Casimir bounds for a Heisenberg magnet on a tree of six sites

Site i has spin sᵢ and spin vector Sᵢ (ħ = 1). Enclose the lowest eigenvalue E₀ of
  (a) H = −S₁·S₂ + 2S₂·S₃ + 2S₃·S₄ + 2S₄·S₅ + 2S₄·S₆, with spin 5/2 on sites 1, 2 and 4; 1/2 on sites 3, 5 and 6
  (b) H = S₁·S₂ + S₂·S₃ + S₃·S₄ + S₄·S₅ + S₄·S₆, with spin 1/2 on sites 1, 3 and 4; 1 on sites 2, 5 and 6
  (c) H = 2S₁·S₂ + S₂·S₃ + 2S₃·S₄ + 2S₄·S₅ + 2S₄·S₆, with spin 1 on sites 1 and 2; 3/2 on site 3; 2 on sites 4, 5 and 6
  (d) H = 2S₁·S₂ + 3S₂·S₃ + 3S₃·S₄ + 3S₄·S₅ + 3S₄·S₆, with all spins 1/2

Bounds are rounded outwards (lower ones down, upper ones up). Percentages come from the rounded numbers as printed.

(a) Giving each term its own lowest eigenvalue, E₀ ≥ −81/4. Larger blocks can do better, and the addition of angular momenta solves some of them.

If the spins of two groups of sites add up to p ≥ q, the scalar product of their spin vectors is at least −q(p + 1). Allowing stars (a site with some of its neighbours), write H as the sum of the left sides in
  −S₁·S₂ ≥ −25/4
  2S₃·(S₂ + S₄) ≥ −2·(1/2)·6 = −6
  2S₄·(S₅ + S₆) ≥ −2·1·(7/2) = −7
So E₀ ≥ −77/4 = −19.25.

For an upper bound, take the state with
  S₃ + S₅ + S₆ (spin 3/2) and S₄ coupled to spin 1 up, with scalar product −21/4 and ⟨S₃ᶻ⟩ = ⟨S₅ᶻ⟩ = ⟨S₆ᶻ⟩ = −1/4, ⟨S₄ᶻ⟩ = 7/4
  S₁ᶻ = S₂ᶻ = 5/2
In a group of sites at its largest spin p, Sᵢ acts as sᵢ/p times the group's spin, and an inner bond gives sᵢsⱼ. The moments follow from a rule: if spins p and q are coupled to total spin S with Sᶻ = S, the first has the mean z component [S(S+1) + p(p+1) − q(q+1)]/(2S + 2). A bond between separate factors of the state gives ⟨Sᵢᶻ⟩⟨Sⱼᶻ⟩. This gives ⟨H⟩ = −(5/2)·(5/2) + 2·(5/2)·(−1/4) + 2·(−7/4) + 2·(−7/4) + 2·(−7/4) = −18.

Hence −19.25 ≤ E₀ ≤ −18, a gap of 6.9% of the trial energy's depth below the spectrum's mean (at 0). Numerically (uncertified) E₀ ≈ −18.9851, so the upper bound has 79% of the slack.

(b) Term by term, E₀ ≥ −19/4.

Allowing stars, write H as the sum of the left sides in
  S₂·(S₁ + S₃) ≥ −1·2 = −2
  S₄·(S₃ + S₅ + S₆) ≥ −(1/2)·(7/2) = −7/4
So E₀ ≥ −15/4 = −3.75.

For an upper bound, take the state with
  S₁ + S₃ (spin 1) and S₂ coupled to spin 0, with scalar product −2
  S₄ and S₅ + S₆ (spin 2) coupled to spin 3/2 up, with scalar product −3/2 and ⟨S₄ᶻ⟩ = −3/10, ⟨S₅ᶻ⟩ = ⟨S₆ᶻ⟩ = 9/10
This gives ⟨H⟩ = −1 − 1 − 3/4 − 3/4 = −7/2 = −3.5.

Hence −3.75 ≤ E₀ ≤ −3.5, a gap of 7.1% of the trial energy's depth below the spectrum's mean (at 0). Numerically E₀ ≈ −3.5805, so the lower bound has 68% of the slack.

(c) Term by term, E₀ ≥ −79/2.

Allowing stars, write H as the sum of the left sides in
  S₁·S₂ ≥ −2
  S₂·(S₁ + S₃) ≥ −1·(7/2) = −7/2
  2S₄·(S₃ + S₅ + S₆) ≥ −2·2·(13/2) = −26
The shared terms add up: 1 + 1 = 2 for S₁·S₂. So E₀ ≥ −63/2 = −31.5.

For an upper bound, take the state with
  S₃ + S₅ + S₆ (spin 11/2) and S₄ coupled to spin 7/2 up, with scalar product −13 and ⟨S₃ᶻ⟩ = 91/66, ⟨S₄ᶻ⟩ = −14/9, ⟨S₅ᶻ⟩ = ⟨S₆ᶻ⟩ = 182/99
  the singlet S₁·S₂ = −2
This gives ⟨H⟩ = 2·(−2) + 2·(−39/11) + 2·(−52/11) + 2·(−52/11) = −30.

Hence −31.5 ≤ E₀ ≤ −30, a gap of 5.0% of the trial energy's depth below the spectrum's mean (at 0). Numerically E₀ ≈ −30.8374, so the upper bound has 56% of the slack.

(d) Term by term, E₀ ≥ −21/2.

Allowing stars, write H as the sum of the left sides in
  S₂·S₃ ≥ −(1/2)·(3/2) = −3/4
  2S₂·(S₁ + S₃) ≥ −2·(1/2)·2 = −2
  3S₄·(S₃ + S₅ + S₆) ≥ −3·(1/2)·(5/2) = −15/4
Here 1 + 2 = 3 for S₂·S₃. So E₀ ≥ −13/2 = −6.5.

For an upper bound, take the state with
  S₁ + S₃ (spin 1) and S₂ coupled to spin 1/2 up, with scalar product −1 and ⟨S₁ᶻ⟩ = ⟨S₃ᶻ⟩ = 1/3, ⟨S₂ᶻ⟩ = −1/6
  S₅ + S₆ (spin 1) and S₄ coupled to spin 1/2 up, with scalar product −1 and ⟨S₄ᶻ⟩ = −1/6, ⟨S₅ᶻ⟩ = ⟨S₆ᶻ⟩ = 1/3
This gives ⟨H⟩ = 2·(−1/2) + 3·(−1/2) + 3·(1/3)·(−1/6) + 3·(−1/2) + 3·(−1/2) = −17/3 ≤ −5.6666.

Hence −6.5 ≤ E₀ ≤ −5.6666, a gap of 15% of the trial energy's depth below the spectrum's mean (at 0). Numerically E₀ ≈ −6.0467, so the lower bound has 54% of the slack.